Ground state of 26 particles with the Yukawa repulsion exp(−3r)/r in a hard-walled disc

26 identical classical particles are confined to the disc ρ ≤ 1 in 2 dimensions. Each of the 325 pairs adds v = exp(−3r)/r, with r the straight-line distance. Enclose the lowest energy E₀ over all configurations.

Bounds, including the cost of any other n, are rounded outwards (lower ones down, upper ones up). Gaps come from the printed bounds, and shares of the gap are rounded so that they add up.

The tangent in r² at r = 1.44 gives v ≥ 0.033803 − 0.011848r² (rounded outwards). All points lie in a ball of squared radius 1, so Σ_pairs r² ≤ 676, and E₀ ≥ 2.9. A regular 26-gon at ρ = 1 has the distances 0.241, 0.479, 0.709, 0.929, 1.136, 1.326, 1.497, 1.646, 1.771, 1.87, 1.942, 1.985, 2. Unrounded, they give v = 2.01, 0.497, 0.168, 0.0662, 0.0291, 0.0141, 0.00749, 0.00436, 0.00278, 0.00196, 0.00152, 0.00130, 0.00124, so E₀ ≤ 73.0.

The best of 600 numerical descents (no symmetry), with its particles grouped by ρ, and with distances and energies from the unrounded positions:
particles | ρ | azimuths φ (°) | nearest r | Σv within
1 | 0 | – | 0.525 | 0
7 | 0.525 | 19 70 122 173 225 276 328 | 0.455 | 4.964
18 | 1 | 0 20 40 60 80 100 120 140 160 180 200 220 240 260 280 300 320 340 | 0.346 | 23.104
Pairs between rows add 2.762 (1 with 2), 0.896 (1 with 3), 13.887 (2 with 3). The total, verified and rounded up, gives E₀ ≤ 45.613.

Let K(x, x′) = Σ_m K_m(ρ, ρ′) cos m(φ − φ′). If each K_m is a positive semidefinite form in a few functions of ρ, then Σ_ij K, with i = j included, is a sum of squares. Subtracting it and sharing the one-body terms among the pairs gives E₀ ≥ 325 min [v − 2K(x, x′) + W(x) + W(x′)] with W = −K(x, x)/25. With functions adapted to the trial configuration above, a semidefinite program picks K at sampled positions, and the minimum is then bounded rigorously on small cells that cover all positions. Its dual, the relaxed optimum, is a pair distribution that no configuration need have. The table gives its (uncertified) particle count and mean ρ in zones cut midway between the rows above. Gaps are relative to 26a|v′(a)| = 54.2, with a = 0.346 the median nearest distance.
functions for m = 0, 1, … | relaxed optimum | lower bound | gap | seconds
3 2 2 1 1 | 1.09 at 0.2, 1.27 at 0.37, 23.64 at 1 | 24.4 | 39% | 3.3
5 3 2 2 2 1 1 1 | 0.72 at 0.18, 4.88 at 0.45, 20.4 at 1 | 37.95 | 14% | 4.0
6 5 4 4 3 3 2 2 1 1 1 1 | 1 at ≈0, 6.69 at 0.52, 18.31 at 1 | 44.28 | 2.5% | 5.7
8 7 6 6 5 5 4 4 3 3 3 2 2 1 1 1 1 1 | 1 at ≈0, 7.27 at 0.53, 17.73 at 1 | 45.546 | 0.12% | 11
11 9 8 8 7 7 7 6 6 5 5 5 4 4 3 3 3 2 2 2 1 1 1 1 1 | 1 at ≈0, 7.25 at 0.53, 17.75 at 1 | 45.555 | 0.11% | 22

A harmonic costs nothing on a thin ring where its own sum vanishes. On the trial's largest row, the unrounded angles give Σ_ij cos m(φ − φ′) = 0, 0, 4×10⁻⁸, 6×10⁻⁶, 0, 0, 0.01, 0, 0, 0, 0.02, 0, 0, 6×10⁻⁵ for m = 1 to 14. Of the best kernel's gap of 0.058 (with shares from unrounded values), 21% is the trial's Σ_ij K, led by m = 0 (19%). Passing from sampled positions to whole cells loses 65%, and the rest is pairs above the minimum.

The number n of particles with ρ < 0.75 is 8 in the trial and 8.25 in the best kernel's relaxed optimum. Once n is fixed, pairs with two, one or no particles there can have separate minima. For n = 8 a new kernel gives 28 × 0.1086 + 144 × 0.142995 + 153 × 0.143493 ≥ 45.586. One more kernel is made for n = 0 to 7 together and one for n = 9 to 26 together (69 s in all), and each n takes the best bound from any kernel, the earlier ones included:
n | E, at least
0 to 5 | 47.662
6 | 46.990
7 | 46.187
8 | 45.586
9 | 45.724
10 | 46.149
11 to 26 | 46.567
Every ground state thus has n = 8, and any other n costs at least 0.11 more. In all, 45.586 ≤ E₀ ≤ 45.613, a gap of 0.050% against the tangent's 79%.